An acceptor in a cubic valence band

The Luttinger parameters are γ₁ = 1, γ₂ = 0.05 and γ₃ = 0.1. With spin-3/2 matrices J, in effective atomic units, H = 0.5625p² − 0.05Σ_a p_a²J_a² − 0.1Σ_(a<b) p_ap_b(J_aJ_b + J_bJ_a) − 1/r. Enclose E, the lowest level with F_z = L_z + J_z ≡ 1/2 mod 4 and even parity, in the 3D continuum.

Bounds, including intermediate ones, are rounded outwards (lower ones down, upper ones up), and each ε up to which W ≥ 0 is proved is rounded down. Gaps and percentages come from the printed numbers.

The bands' inverse masses are 0.9 and 1.1 along [001], and 0.8 and 1.2 along [111]. The kinetic energy is ½p·Gp for a 12×12 matrix G, whose symmetric choice has eigenvalues 0.6697 (×4), 1.030 (×4), 1.2 (×2) and 1.4 (×2). The momenta commute, so −0.02iε_abc J_c + 0.07iε_abc J_c³ can be added to G_ab for free, which makes them 0.7920 (×4), 0.8043 (×4), 1.09875 (×2) and 1.70875 (×2).

The kinetic energy is at least 0.3955p², and the sector's lowest Coulomb level has n = 1, so E ≥ −1/(2·0.791·1²) ≥ −0.6322. From above, the trial function e^(−λr) with nℓ, m, spin = 1s, 0, 1/2 has ⟨H⟩ = 0.5λ² − λ, and λ = 1 gives E ≤ −0.5.

To prove E ≥ ε, show that H − ε has no negative eigenvalue. For a share t of the kinetic energy, write H − ε = [t(p² + λ²)/2 − 1/r] + W. The bracket is diagonal in the Sturmians, which are Coulomb functions with the common exponent λ and ⟨1/r⟩ = 1. Its entries are tλn − 1, with n = radial nodes + ℓ + 1, so only the first few are negative. W is a sum of squares ‖Xψ‖². Projecting each Xψ on a few Sturmians can only lower it, and leaves a finite matrix (Bazley–Fox).

Take t = 0.79, λ = 1.2 and ε = −0.5689, so that W = ½p·(G − 0.79)p + 0.0001. Drop the last term, which is positive. Let c₁ to c₈ be ψ's coefficients on (nℓ, m, spin) = (1s, 0, 1/2), (2s, 0, 1/2), (3s, 0, 1/2), (3d, 2, −3/2), (3d, 1, −1/2), (3d, 0, 1/2), (3d, −1, 3/2), (3d, −2, −3/2). The bracket is nonnegative on all others, and on these it gives
  −0.052c₁² + 0.896c₂² + 1.844c₃² + 1.844c₄² + 1.844c₅² + 1.844c₆² + 1.844c₇² + 1.844c₈².
Projected on n ≤ 2, the term in p·(G − t)p adds
  0.09450(c₁ − (√3/3)c₃ + (10√3/21)c₄ − (10√6/63)c₆ + (40√3/63)c₇ − (10√3/63)c₈)²
  + 0.2155(c₄ − 0.7295c₅ + 0.4360c₆ − 0.3978c₇ + 0.09945c₈)²
  + 0.02596(c₅ − 1.748c₆ + 0.5938c₇ + 0.6022c₈)²
  + 0.02146(c₆ − 0.1370c₇ − 0.6214c₈)²
  + 0.01494(c₇ − 0.3691c₈)²
  + 0.003240(c₈)².
The sum has the diagonal 0.0425, 0.896, 1.88, 2.12, 1.98, 2.00, 2.02, 1.88. Eliminating c₈ down to c₁ gives the pivots 1.88, 2.02, 1.99, 1.98, 2.11, 1.87, 0.896, 0.032. With no negative pivots, E ≥ −0.5689.

Now every square is projected on n ≤ N + 1 and ℓ ≤ max ℓ + 1. The upper bound is Rayleigh–Ritz's on n ≤ N, with its own λ, and both are checked in interval arithmetic.
N | max ℓ | functions | λ | t | lower | upper | gap/binding | seconds, given λ
1 | 0 | 1 | 1.2 | 0.74 | −0.542 | −0.500 | 0.082 | 0.1
2 | 1 | 2 | 1.1 | 0.79 | −0.524 | −0.500 | 0.047 | 0.09
3 | 2 | 8 | 1.1 | 0.79 | −0.5183 | −0.5118 | 0.013 | 0.09
5 | 4 | 29 | 1.1 | 0.79 | −0.5149 | −0.51279 | 0.0041 | 0.09
7 | 5 | 59 | 1.1 | 0.79 | −0.51382 | −0.512930 | 0.0017 | 0.1
10 | 6 | 156 | 1.1 | 0.79 | −0.51332 | −0.512952 | 7.2e-4 | 0.2
14 | 7 | 268 | 1.1 | 0.79 | −0.51312 | −0.512961 | 3.1e-4 | 0.4
20 | 8 | 640 | 1.1 | 0.79 | −0.513021 | −0.512962 | 1.2e-4 | 2
The binding energy obeys 0.512962 ≤ −E ≤ 0.513021, and relative gaps use its lower end. The earlier lower bounds fall short of the best upper one by 23% (G's least eigenvalue) and 11% (the worked projection).

Keeping only the lowest angular momenta, at N = 14 and the same λ, with t searched afresh:
max ℓ | its weight in ψ at N = 20 (uncertified) | lower | upper
0 | 0.9880 | −0.5144 | −0.499
2 | 0.0119 | −0.51312 | −0.512935
4 | 1.5e-5 | −0.51312 | −0.512960

At N = 14 and λ = 1.1, a small t leaves more Sturmians with tλn < 1, and a large t makes W ≥ 0 fail sooner:
t | 1/(tλ) | W ≥ 0 is proved up to ε = | lower
0.08 | 11.4 | −0.0484 | none found
0.2 | 4.55 | −0.1210 | −0.5167
0.4 | 2.27 | −0.2420 | −0.5141
0.79 | 1.15 | −0.4780 | −0.51312

The best Ritz function's moments (uncertified), with the first trial's in brackets, are ⟨1/r⟩ ≈ 1.03 (1.00), ⟨r⟩ ≈ 1.47 (1.50), ⟨p²⟩ ≈ 1.08 (1.00), ⟨J_z⟩ ≈ 0.498 (0.500) and ⟨J_z²⟩ ≈ 0.272 (0.250).

Other levels, bounded the same way:
sector | level | lower | upper | level − E ≥ | ≤
F_z ≡ 3/2 mod 4, even | 1 | −0.51316 | −0.51296 | −0.00020 | 0.00007
F_z ≡ 3/2 mod 4, odd | 1 | −0.14577 | −0.14576 | 0.36719 | 0.36727
F_z ≡ 1/2 mod 4, odd | 1 | −0.14577 | −0.14576 | 0.36719 | 0.36727

Varying a factor on γ₂ and γ₃:
factor | binding at least | at most
0.3 | 0.50113 | 0.50118
0.6 | 0.50457 | 0.50476
0.9 | 0.51043 | 0.51063
1 | 0.51296 | 0.51303